Heisenberg network of six spins with a staggered mode

With Pauli matrices X, Y, Z, and no cut-off on the quanta, whose energy is the unit,
H = h + a†a + gV(a + a†), g = 0.3,
h = 0.25(X₁X₂ + Y₁Y₂ + Z₁Z₂ + X₂X₃ + Y₂Y₃ + Z₂Z₃ + X₂X₅ + Y₂Y₅ + Z₂Z₅ + X₂X₆ + Y₂Y₆ + Z₂Z₆ + X₃X₄ + Y₃Y₄ + Z₃Z₄ + X₄X₅ + Y₄Y₅ + Z₄Z₅ + X₄X₆ + Y₄Y₆ + Z₄Z₆),
V = Z₁ − Z₂ + Z₃ − Z₄ + Z₅ + Z₆.
Enclose the lowest energy E.

Bounds are rounded outwards (lower ones down, upper ones up). Gaps come from the printed numbers.

h has the lowest level −2.723. With |A|² = A†A, dropping |a + gV|² leaves h − 0.09V² ≥ −5.377, where
V² = 6 − 2(Z₁Z₂ − Z₁Z₃ + Z₁Z₄ − Z₁Z₅ − Z₁Z₆ + Z₂Z₃ − Z₂Z₄ + Z₂Z₅ + Z₂Z₆ + Z₃Z₄ − Z₃Z₅ − Z₃Z₆ + Z₄Z₅ + Z₄Z₆ − Z₅Z₆).
The bound ignores the commutators
C = [h, V] = i(X₁Y₂ − Y₁X₂ − X₂Y₃ + Y₂X₃ − X₂Y₅ + Y₂X₅ − X₂Y₆ + Y₂X₆ + X₃Y₄ − Y₃X₄ − X₄Y₅ + Y₄X₅ − X₄Y₆ + Y₄X₆),
D = [V, C] = −4(X₁X₂ + Y₁Y₂ + X₂X₃ + Y₂Y₃ + X₂X₅ + Y₂Y₅ + X₂X₆ + Y₂Y₆ + X₃X₄ + Y₃Y₄ + X₄X₅ + Y₄Y₅ + X₄X₆ + Y₄Y₆),
C†C = 14 − 2(Z₁Z₂ − X₁X₃ − Y₁Y₃ − X₁X₅ − Y₁Y₅ − X₁X₆ − Y₁Y₆ + Z₂Z₃ + Z₂Z₅ + Z₂Z₆ + Z₃Z₄ + Z₄Z₅ + Z₄Z₆) + 6(X₂X₄ + Y₂Y₄) + 4(X₃X₅ + Y₃Y₅ + X₃X₆ + Y₃Y₆ + X₅X₆ + Y₅Y₆) + 2(X₁Y₂X₃Y₄ − X₁Y₂Y₃X₄ − Y₁X₂X₃Y₄ + Y₁X₂Y₃X₄ − X₁Y₂X₄Y₅ + X₁Y₂Y₄X₅ + Y₁X₂X₄Y₅ − Y₁X₂Y₄X₅ − X₁Y₂X₄Y₆ + X₁Y₂Y₄X₆ + Y₁X₂X₄Y₆ − Y₁X₂Y₄X₆ − X₂X₃Y₄Y₅ − X₂Y₃Y₄X₅ − Y₂X₃X₄Y₅ − Y₂Y₃X₄X₅ − X₂X₃Y₄Y₆ − X₂Y₃Y₄X₆ − Y₂X₃X₄Y₆ − Y₂Y₃X₄X₆ − X₂Y₄X₅Y₆ − X₂Y₄Y₅X₆ − Y₂X₄X₅Y₆ − Y₂X₄Y₅X₆) + 4(X₂Y₃X₄Y₅ + Y₂X₃Y₄X₅ + X₂Y₃X₄Y₆ + Y₂X₃Y₄X₆ + X₂X₄Y₅Y₆ + Y₂Y₄X₅X₆).

Eigenstates have ⟨[H, Va]⟩ = ⟨(C − V)a − gV²⟩ = 0. Adding cg times this and its adjoint turns the square into |a + g(1 − c)V − gcC|², and leaves h − g²[(1 + c²)V² − c(1 − c)D + c²C†C]. Its lowest level, a lower bound on E for any c, is at least −5.350 at c = 0.03, −5.339 at 0.05, −5.337 at 0.1, −5.371 at 0.15 and −5.441 at 0.2 (near the best of eleven values tried, 20 ms in all). For c = 0.1 the operator is
h − 0.0909V² + 0.0081D − 0.0009C†C.

The adiabatic bound works with the coordinate q = (a + a†)/2 instead. The zero-point energy of an oscillator of frequency κ gives a†a ≥ (1 − κ²)q² − (1 − κ)/2, and what is left can be minimized at each q. The lowest level of h + 0.6qV is concave in q, so it lies above its chords, and its slope is at most 3.6 in size. At q = 0, ±0.4, …, ±2.4 it is at least −2.723, −3.824, −5.101, −6.445, −7.821, −9.216, −10.623. With κ = 0.1 the worst piece is −2.241 − 3.4875q + 0.99q² − 0.45, at q ≈ 1.761, so E ≥ −5.763. A finer and wider grid gives −5.761 at κ = 0.1, and a coherent state at q = 1.7 gives E ≤ −5.278.

Ritz gives −3.719 with 1 quantum, −4.334 with 2, −4.965 with 4, −5.274 with 8 and −5.2911341 with 16. From below, E ≥ x if every 64×64 pivot Fₙ = h + n − x − (n + 1)g²VFₙ₊₁⁻¹V is positive, where a completed square shows Fₙ ≥ n/2 for large n. With that and Ritz at 30 quanta, E is in [−5.2911346, −5.2911345] (0.1 s). Relative to the shift from h's level (≈ 2.57) the gaps are 3.3% (square), 1.8% (commutator) and 18% (adiabatic).

uncertified means | h | V² | D | C†C
lowest level at c = 0 | −2.38 | 33.26 | 12.45 | 25.76
at c = 0.1 | −2.31 | 33.96 | 10.71 | 26.52
Ritz state, with ⟨a†a⟩ ≈ 3.0 | −2.26 | 34.29 | 9.62 | 27.68

As g varies, with the lower bounds on the left:
g | square | commutator (c) | adiabatic (κ) | E | coherent state
0.075 | −2.853 | −2.841 (0.15) | −3.069 (0.65) | [−2.829, −2.828] | −2.815
0.15 | −3.285 | −3.249 (0.15) | −3.592 (0.35) | [−3.212, −3.211] | −3.185
0.225 | −4.108 | −4.062 (0.1) | −4.456 (0.15) | [−4.015, −4.014] | −3.994
0.3 | −5.377 | −5.337 (0.1) | −5.761 (0.1) | [−5.292, −5.291] | −5.278
0.45 | −9.255 | −9.226 (0.05) | −9.686 (0.05) | [−9.197, −9.196] | −9.192
0.6 | −14.843 | −14.823 (0.03) | −15.303 (0) | [−14.804, −14.803] | −14.794